Closing an energy window from both sides: 5 electrons in 5 orbitals of the radical B[NH] with the three bonds at B each 16° out of plane

The radical BH₃N (SMILES B[NH]), with the three bonds at B each 16° out of plane. Bond lengths in Å: B–N 1.31; B–H4 1.19. We keep 5 electrons in 5 localized ROHF/def2-SVP orbitals of the doublet, and freeze the other 10. Filled in the mean field: 1 = σ(B–H4), 2 = π(B–N). Half filled: 3 = p(N). Empty: 4 = π*(B–N), 5 = σ*(B–H4).

H = Σ h_pq E_pq + ½ Σ (pq|rs)(E_pq E_rs − δ_qr E_ps), where E_pq = a_p†a_q + b_p†b_q, and a and b annihilate up and down electrons. Our bounds are for this finite model, defined by these rounded integrals, with h_pq = h_qp, (pq|rs) = (qp|rs) = (rs|pq) and all others zero. Repulsion integrals under 5 were replaced by their mean field. All energies are in millihartree.
h11 = −2043, h22 = −2139, h33 = −2094, h44 = −1617, h55 = −1234, h12 = 19, h13 = 118, h14 = 19, h15 = −65, h24 = 145, h25 = −5, h34 = −1, h35 = −38, h45 = −43
(11|11) = 603, (11|22) = 301, (11|33) = 300, (11|44) = 383, (11|55) = 565, (22|22) = 569, (22|33) = 531, (22|44) = 416, (22|55) = 313, (33|33) = 627, (33|44) = 380, (33|55) = 309, (44|44) = 470, (44|55) = 404, (55|55) = 576
(12|12) = 6, (13|13) = 36, (14|14) = 27, (15|15) = 125, (23|23) = 27, (24|24) = 95, (25|25) = 6, (34|34) = 10, (35|35) = 24, (45|45) = 26
(11|12) = −5, (11|13) = 68, (11|14) = −14, (11|15) = −35, (11|24) = 43, (11|25) = 5, (11|35) = −40, (11|45) = 7, (22|13) = −59, (22|15) = 35, (22|24) = −110, (22|35) = 46, (22|45) = −15, (33|13) = −75, (33|14) = −5, (33|15) = 17, (33|24) = −118, (33|35) = 61, (33|45) = −14, (44|13) = −9, (44|14) = 7, (44|15) = 69, (44|24) = 17, (44|35) = 17, (55|13) = 58, (55|14) = −9, (55|15) = −28, (55|24) = 47, (55|35) = −36, (55|45) = 5
(12|14) = 10, (12|15) = 5, (12|23) = −6, (12|45) = 10, (13|15) = −26, (13|24) = 32, (13|35) = −24, (13|45) = 6, (14|15) = 10, (14|25) = 9, (14|45) = 22, (15|24) = 19, (15|35) = 31, (23|34) = −14, (24|35) = −25, (24|45) = 7, (25|45) = 10

We want a narrow window on the energy E of the lowest doublet. Is the lower bound or the trial state more at fault? The variational 2-RDM (two-electron reduced density matrix) lower bound, or bootstrap, is a semidefinite program. Its unknowns are the one- and two-body moments (expectation values), and it minimizes ⟨H⟩ under conditions that the true state meets. The moments that it finds, the minimizer, need not be those of any state. They can be taken real, and averaged over spin rotations. For an open shell, averaging over rotations makes the program smaller but the bound weaker. We start with the sum rules ⟨N⟩ = 5, ⟨E_pq N⟩ = 5⟨E_pq⟩ and ⟨S²⟩ = ¾, and with ⟨O†O⟩ ≥ 0 for every O that removes two electrons (the P condition), adds two (Q) or moves one (G). At each step we try further conditions, going on to larger ones, up to a limit, if none gains much. We shortlist them by their results, and from that list keep the cheapest that gains at least three quarters as much as the best. We then try some larger trial states, and take the smallest that would gain more than that condition did. As if full CI were out of reach, we allow at most 63 coefficients.

For orbital 1, say, α1 = a1†a1, β1 = b1†b1, α1′ = 1 − α1, n1 = E11, m1 = 2 − n1, q1 = n1 − 1, S1 is its spin, and z1, s1 and d1 project on zero, single and double occupation. A configuration lists the number of electrons in each orbital. The upper bound comes from a cheap configuration-interaction (CI) trial state, here CI in the configurations 22100, 20120 and 02102, at −6513.615. Its main configurations, with their weights rounded down, are 22100 98.5%, 20120 0.95%, 02102 0.54%. We start from the minimizer's likeliest configuration, and add others, now and later, in order of their gains in perturbation theory. Numbers are computed in floating point unless they are called proved. Proved bounds are rounded outwards. Unproved energies and gains can be off by 1 in their last digit, as we round them so that they add up. Working uses the printed numbers, an expectation value given without working uses the unrounded moments, and a 0 may be a small number rounded.

Step 1. P, Q and G give −6532.644, which leaves a gap of 19.029. We show a few of the moments, rounded, in units of 10⁻⁴. We mostly pick ones that differ a lot from the trial state's, or that a test below depends on.
moment | meaning | trial state | minimizer
m2 | holes in π(B–N) | 191 | 513
n4 | electrons in π*(B–N) | 191 | 526
m1n4 | holes in σ(B–H4) times electrons in π*(B–N) | 0 | 292
m1n5 | holes in σ(B–H4) times electrons in σ*(B–H4) | 216 | 445
m1q3 | holes in σ(B–H4) times excess electrons in p(N) | 0 | 130
E31 | an electron from σ(B–H4) to p(N) | 0 | −757
E42 | an electron from π(B–N) to π*(B–N) | 0 | 789
Against the trial state, the minimizer changes the terms of H that move no electrons by +26.37. Among the others, it saves most on moving an electron from π(B–N) to π*(B–N) (−8.91), then two electrons from σ(B–H4) and π(B–N) to p(N) and π*(B–N) (−8.82), then an electron from σ(B–H4) to σ*(B–H4) (−4.56).

Erdahl's T1 condition is ⟨O†O + OO†⟩ ≥ 0 for any sum O of products of three annihilators. The three-body terms cancel. T2 is like T1, but for products of a creator followed by two annihilators. The negative eigenvalues of the whole T1 matrix, over spin orbitals, add up to −1114 in those units, with most weight on products of the orbitals 145 (29%), 234 (10%), 233 (10%) and 135 (9%). Those of T2 add up to −4382, led by 2†15 (9%), 1†14 (6%), 1†12 (6%) and 1†13 (4%).

To find the numbered tests, we scan thousands of simple inequalities at the minimizer, and pick a few that it breaks, favouring short ones with a large estimated gain.

(1) An odd number of electrons in σ(B–H4), p(N) and σ*(B–H4) leaves a net spin. With Y = m1 − q3 − n5 and T = S1 + S3 + S5, Y + 2Tz is odd, so its square is at least 1, and averaging over rotations gives 3Y² + 4T² ≥ 3.
⟨Y²⟩ = ⟨1 + m1 + n5 + 2 z1 − s3 + 2 d5 − 2 m1q3 − 2 m1n5 + 2 q3n5⟩ = 10000 + 336 + 237 + 2(126) − 9900 + 2(96) − 2(130) − 2(445) + 2(29) = 25
⟨T²⟩ = ⟨¾ s1 + ¾ s3 + ¾ s5 + 2 S1·S3 + 2 S1·S5 + 2 S3·S5⟩ = ¾(84) + ¾(9900) + ¾(44) + 2(−19) + 2(−4) + 2(−22) = 7431
⟨3Y² + 4T² − 3⟩ = 3(25) + 4(7431) − 30000 = −201, which is impossible. The trial state gives 0.

(2) This tests the amplitude for moving an electron from σ(B–H4) to p(N) with the T1 operators u = b1a4a5 and v = b3a4a5, writing (u,v) for ⟨u†v + vu†⟩.
(u,u) = ⟨β1α4α5 + β1′α4′α5′⟩ = ⟨½ m1 − ¼ m1n4 − ¼ m1n5 + ¼ n4n5 − ⅓ S1·S4 − ⅓ S1·S5 + ⅓ S4·S5⟩ = ½(336) − ¼(292) − ¼(445) + ¼(90) − ⅓(25) − ⅓(−4) + ⅓(−15) = −5.75, which is already impossible
(v,v) = ⟨β3α4α5 + β3′α4′α5′⟩ = ⟨½ − ½ q3 − ¼ n4 − ¼ n5 + ¼ q3n4 + ¼ q3n5 + ¼ n4n5 − ⅓ S3·S4 − ⅓ S3·S5 + ⅓ S4·S5⟩ = 5000 − ½(86) − ¼(526) − ¼(237) + ¼(159) + ¼(29) + ¼(90) − ⅓(−42) − ⅓(−22) + ⅓(−15) ≈ 4852
(u,v) = ⟨−b3†b1 + b3†b1α4 + b3†b1α5⟩ = ⟨−½ E31 + ⅓ E31n4 + ⅓ E31n5 + ⅙ E41E34 + ⅙ E51E35⟩ = −½(−757) + ⅓(−93) + ⅓(−53) + ⅙(78) + ⅙(14) ≈ 345
For O = 13u − v, (O,O) = 169(−5.75) + 4852 − 26(345) ≈ −5090, which is impossible. The trial state gives 4925. Mixing in 5090/10015 ≈ 51% of the trial state would repair it, so alone it can close at most that much of the gap.

Braces limit O to some orbitals. Three sets in braces give the orbitals for each of O's three factors. Doublet or quartet limits O to that spin. We can ask that a few orbitals have a positive reduced density matrix, with only the electron numbers and spins that the other orbitals can complete. Its higher moments are new unknowns, shared with any other condition on those orbitals.
A condition's cost is its number of Lagrange multipliers: one for an equation or inequality, and r(r + 1)/2 for each spin block with r rows, which makes 1000 for P, Q and G. Its least eigenvalue is that of its matrix at the current minimizer, in the moments' units, with a row for each distinct product of operators. Its gain is the rise in the bound when we add it and solve again. A density matrix has a row for each allowed state. Higher moments are chosen to make the least eigenvalue as large as possible, even where kept conditions share them.
To search for good orbitals for a type of condition, we estimate the gains of many choices, solve with up to three of the most promising, and list the best. Other candidates may just take the orbitals of a numbered test. In all we solve with 11 conditions, and list 6.
condition | cost | least eigenvalue | gain
(1) alone | 1 | – | 0.051
(2) alone | 1 | – | 0.330
T1 on {2,4} | 3 | −3.7 | 0.007
density matrix of {1,4} | 15 | −2.6 | 0.008
quartet T1 | 55 | −43 | 1.339
T2 on {2,4}†{5}{1,3,5} | 65 | −39 | 0.702
We keep quartet T1, and the gap falls to 17.690.

We can also lower the upper bound. The trial state has 3 coefficients, one for each spin-adapted configuration, and we try some with more.
trial state | coefficients | fall in energy
CI with a fixed number of electrons in each group of orbitals (2 in {1,5}, 2 in {2,4}, 1 in {3}) | 17 | 4.309
the same CI with 11210, 21110, 12101, 12002, 02201, 11111, 21011 and 02120 added | 19 | 8.855
CISD (up to two electrons moved from 22100) | 46 | 10.572
multireference CISD (up to two electrons moved from 22100 or 20120) | 63 | 11.022
We move to CI with a fixed number of electrons in each group of orbitals (2 in {1,5}, 2 in {2,4}, 1 in {3}), at −6517.924, and the gap falls to 13.381.

Step 2.
moment | meaning | trial state | minimizer
d4 | π*(B–N) doubly occupied | 117 | 173
m1 | holes in σ(B–H4) | 138 | 382
m2n4 | holes in π(B–N) times electrons in π*(B–N) | 533 | 813
S2·S4 | spin correlation of π(B–N) and π*(B–N) | −6 | −109
E31E42 | electrons from σ(B–H4) to p(N) and from π(B–N) to π*(B–N) | 0 | −1328

The negative eigenvalues of T1 add up to −690, led by 234 (18%), 145 (16%), 245 (8%) and 135 (8%). Those of T2 add up to −3296, led by 2†15 (6%), 1†24 (6%), 4†24 (5%) and 4†34 (5%).

(3) This tests the amplitude for moving an electron from π(B–N) to π*(B–N) with the T2 operators u = b4†a2a4, v = b1†a1a2 and w = b3†a3a4.
(u,u) = ⟨α2α4β4′ + α2′α4′β4⟩ = ⟨½ n4 − d4 + ⅔ S2·S4⟩ = ½(509) − 173 + ⅔(−109) ≈ 8.8
(v,v) = ⟨α1β1′α2 + α1′β1α2′⟩ = ⟨½ m1 − z1 + ⅔ S1·S2⟩ = ½(382) − 111 + ⅔(−42) = 52
(w,w) = ⟨α3β3′α4 + α3′β3α4′⟩ = ⟨½ s3 + ⅔ S3·S4⟩ = ½(9855) + ⅔(−29) ≈ 4908
(u,v) = ⟨a1†b4†b1a4⟩ = ⟨−⅔ S1·S4⟩ = −⅔(31) ≈ −20.7
(u,w) = ⟨−a3†b4†b3a2⟩ = ⟨−⅙ E42 − ⅙ E42q3 − ⅓ E32E43⟩ = −⅙(813) − ⅙(104) − ⅓(552) ≈ −337
(v,w) = 0
For O = 14u + 4v + w, (O,O) = 196(8.8) + 16(52) + 4908 + 112(−20.7) + 28(−337) + 8(0) ≈ −4290, which is impossible. The trial state gives 2806.

(4) This tests the amplitude for moving an electron from π(B–N) to π*(B–N) with the T1 operators u = a2b3a4, v = a2b2a3 and w = a3a4b4.
(u,u) = ⟨α2β3α4 + α2′β3′α4′⟩ = ⟨¼ m2 + ¼ n4 − ¼ m2q3 − ¼ m2n4 + ¼ q3n4 − ⅓ S2·S3 + ⅓ S2·S4 − ⅓ S3·S4⟩ = 7
(v,v) = ⟨α2β2α3 + α2′β2′α3′⟩ = ⟨½ − ½ m2 + ½ q3 + z2 − ½ m2q3⟩ = 4900
(w,w) = ⟨α3α4β4 + α3′α4′β4′⟩ = ⟨½ − ½ q3 − ½ n4 + d4 + ½ q3n4⟩ = 4924
(u,v) = ⟨a4†b3†b2a3⟩ = ⟨⅙ E42 + ⅙ E42q3 + ⅓ E32E43⟩ = 337
(u,w) = ⟨−a3†b4†b3a2⟩ = ⟨−⅙ E42 − ⅙ E42q3 − ⅓ E32E43⟩ = −337
(v,w) = ⟨a4†b4†b2a2⟩ = ⟨½ E42²⟩ = −1170
For O = 18u − v + w, (O,O) = 324(7) + 4900 + 4924 − 36(337) + 36(−337) − 2(−1170) = −9832, which is impossible. The trial state gives 591.

T2′ extends T2 by letting each of its two squares add its own single annihilators, on any of the same orbitals, to O.
We solve with 11 conditions, and list 7.
condition | cost | least eigenvalue | gain
(4) alone | 1 | – | 0.363
(3) with any coefficients | 6 | −20 | 0.071
density matrix of {1,2} | 15 | 13 | 0.000
T2′ on {3}†{2,4}{2,4} | 56 | −47 | 0.306
T2 on {2,4}†{5}{1,3,5} | 65 | −17 | 0.104
T2 on {1,3,5}†{2,4}{2,4} | 84 | −56 | 0.537
density matrix of {2,3,4} | 103 | −5.7 | 1.616
We keep the density matrix of {2,3,4}, and the gap falls to 11.765.

trial state | coefficients | fall in energy
the same CI with 11210, 12002 and 02201 added | 21 | 3.938
the same CI with 11210, 12002, 02201, 21011, 02120, 02111, 10220 and 20111 added | 29 | 5.441
CISD (up to two electrons moved from 22100) | 46 | 6.263
multireference CISD (up to two electrons moved from 22100 or 20120) | 63 | 6.713
We move to the same CI with 11210, 12002 and 02201 added, at −6521.862, and the gap falls to 7.827.

Step 3.
moment | meaning | trial state | minimizer
d5 | σ*(B–H4) doubly occupied | 63 | 87
m1 | holes in σ(B–H4) | 192 | 350
m1n4 | holes in σ(B–H4) times electrons in π*(B–N) | 48 | 258
m1n5 | holes in σ(B–H4) times electrons in σ*(B–H4) | 278 | 405
E42E53 | electrons from π(B–N) to π*(B–N) and from p(N) to σ*(B–H4) | 4 | 686
Against the trial state, the minimizer changes the terms of H that move no electrons by +13.48. Among the others, it saves most on moving two electrons from π(B–N) and p(N) to π*(B–N) and σ*(B–H4) (−3.41), then an electron from π(B–N) to π*(B–N) (−3.24), then a pair from σ(B–H4) to σ*(B–H4) (−2.39).

The negative eigenvalues of T1 add up to −567, led by 145 (14%), 125 (10%), 245 (8%) and 135 (8%). Those of T2 add up to −2365, led by 4†15 (6%), 2†15 (5%), 5†45 (5%) and 5†25 (4%).

(5) This tests the amplitude for moving an electron from p(N) to σ*(B–H4) with the T1 operators u = b1a3a5, v = a1a3b3 and w = a1a5b5.
(u,u) = ⟨β1α3α5 + β1′α3′α5′⟩ = ⟨¼ m1 + ¼ n5 − ¼ m1q3 − ¼ m1n5 + ¼ q3n5 − ⅓ S1·S3 − ⅓ S1·S5 + ⅓ S3·S5⟩ = 2
(v,v) = ⟨α1α3β3 + α1′α3′β3′⟩ = ⟨½ + ½ q3 − ½ s3 − ½ m1q3⟩ = 55
(w,w) = ⟨α1α5β5 + α1′α5′β5′⟩ = ⟨½ m1 + d5 − ½ m1n5⟩ = 60
(u,v) = ⟨−a5†b1†b3a1⟩ = ⟨⅙ E53m1 − ⅓ E51E13⟩ = −18
(u,w) = ⟨a1†b5†b1a3⟩ = ⟨−⅙ E53m1 + ⅓ E51E13⟩ = 18
(v,w) = ⟨a5†b5†b3a3⟩ = ⟨½ E53²⟩ = 7
For O = 3u + v − w, (O,O) = 9(2) + 55 + 60 + 6(−18) − 6(18) − 2(7) = −97, which is impossible. The trial state gives 55.

(6) This tests the amplitude for moving two electrons from σ(B–H4) and π*(B–N) to π(B–N) and σ*(B–H4) with the T2 operators u = b5†b2a5, v = b5†b1a4 and w = b5†a3b4.
(u,u) = ⟨β2α5β5′ + β2′α5′β5⟩ = ⟨½ n5 − d5 − ⅔ S2·S5⟩ = 13
(v,v) = ⟨β1α4β5′ + β1′α4′β5⟩ = ⟨½ n4 − ¼ m1n4 + ¼ m1n5 − ¼ n4n5 − ⅓ S1·S4 − ⅓ S1·S5 + ⅓ S4·S5⟩ = 221
(w,w) = ⟨α3β4β5′ + α3′β4′β5⟩ = ⟨¼ n4 + ¼ n5 + ¼ q3n4 − ¼ q3n5 − ¼ n4n5 − ⅓ S3·S4 + ⅓ S3·S5 − ⅓ S4·S5⟩ = 165
(u,v) = ⟨a5†b2†b1a4⟩ = ⟨⅓ E21E54 + ⅙ E51E24⟩ = −51
(u,w) = ⟨−a3†b4†b2a5⟩ = ⟨−⅙ E32E45 − ⅓ E42E35⟩ = 48
(v,w) = ⟨−a3†b4†b1a4⟩ = ⟨−⅙ E31n4 − ⅓ E41E34⟩ = −7
For O = 4u + v − w, (O,O) = 16(13) + 221 + 165 + 8(−51) − 8(48) − 2(−7) = −184, which is impossible. The trial state gives 282.

We solve with 21 conditions, and list 9. From a long list like this one we also drop some at random, but never the best of all.
condition | cost | least eigenvalue | gain
(6) with any coefficients | 6 | −10 | 0.042
T1 on {1}{3,5}{3,5} | 11 | −16 | 0.079
(5) for every choice of orbitals | 30 | – | 0.067
T2 on {1,3,5}†{2,4}{2,4} | 84 | −21 | 0.203
T2 on {5}†{4,5}{1,2,3} | 99 | −19 | 0.059
density matrix of {1,3,5} | 103 | −2.3 | 0.736
density matrix of {1,3,4,5} | 750 | −1.6 | 2.691
T2 on {1,2,4}†{1,5}{1,3,4,5} | 786 | −35 | 0.805
all of T1 | 875 | −51 | 2.797
We keep the density matrix of {1,3,4,5}, and the gap falls to 5.136.

trial state | coefficients | fall in energy
the same CI with 12200, 02120 and 21011 added | 25 | 1.744
CI with at most one singly occupied orbital | 30 | −5.835
the same CI with 12200, 02120, 21011, 02111, 01211, 20111, 21101 and 12110 added | 35 | 2.594
multireference CISD (up to two electrons moved from 22100 or 20120) | 63 | 2.775
We move to multireference CISD (up to two electrons moved from 22100 or 20120), at −6524.637, and the gap falls to 2.361.

Step 4.
moment | meaning | trial state | minimizer
m1 | holes in σ(B–H4) | 273 | 309
m2 | holes in π(B–N) | 367 | 420
n4 | electrons in π*(B–N) | 381 | 436
E51² | a pair from σ(B–H4) to σ*(B–H4) | −1502 | −1604
E42E53 | electrons from π(B–N) to π*(B–N) and from p(N) to σ*(B–H4) | 274 | 608

The negative eigenvalues of T1 add up to −168, led by 125 (17%), 145 (15%), 124 (11%) and 334 (10%). Those of T2 add up to −551, led by 5†25 (6%), 4†15 (6%), 5†45 (6%) and 1†24 (5%).

We solve with 9 conditions, and list 4.
condition | cost | least eigenvalue | gain
T2 on {2,4,5}†{3,5}{1,3,5} | 345 | −13 | 0.163
T2′ on {1,2,3} | 606 | −6.6 | 0.003
density matrix of {2,3,4,5} | 750 | −0.48 | 1.208
all of T1 | 875 | −23 | 0.760
We keep the density matrix of {2,3,4,5}, and the gap falls to 1.153.

We have no larger trial state left to try within the limit on coefficients, so this one stays from now on.

We stop here, at our limit of four steps.

These four additions cost 1658. Leaving out each addition in turn would lose 0.085, 0.000, 2.112 and 1.208. So the density matrix of {2,3,4} could now be dropped. For comparison, with the last trial state, P, Q and G would leave 3.018 with all of T1 at a cost of 875, or 0.699 with all of T2′ at a cost of 10455.

For the member of the multiplet with Sz = S, which S₊ annihilates, instead of the average over rotations, P, Q and G alone would cost 2795 and leave an energy gap of 2.827.

For the conditions that we kept, the Lagrange multipliers write H as a constant plus terms with nonnegative expectation values (a sum-of-squares certificate, too long to print). Rounding them and the trial state, checking in exact arithmetic and rounding the result outwards proves −6525.791 ≤ E ≤ −6524.637.
Evaluating the certificate in the trial state shows where the remaining gap is, rounded so as to add up: 0.088 in P, 0.026 in Q, 0.472 in G, 0.045 in quartet T1, 0.362 in the density matrix of {1,3,4,5} and 0.160 in the density matrix of {2,3,4,5}. The other condition has under 0.001. Full CI, which is affordable here, gives −6524.897, so 0.260 of the gap is the trial state's own error.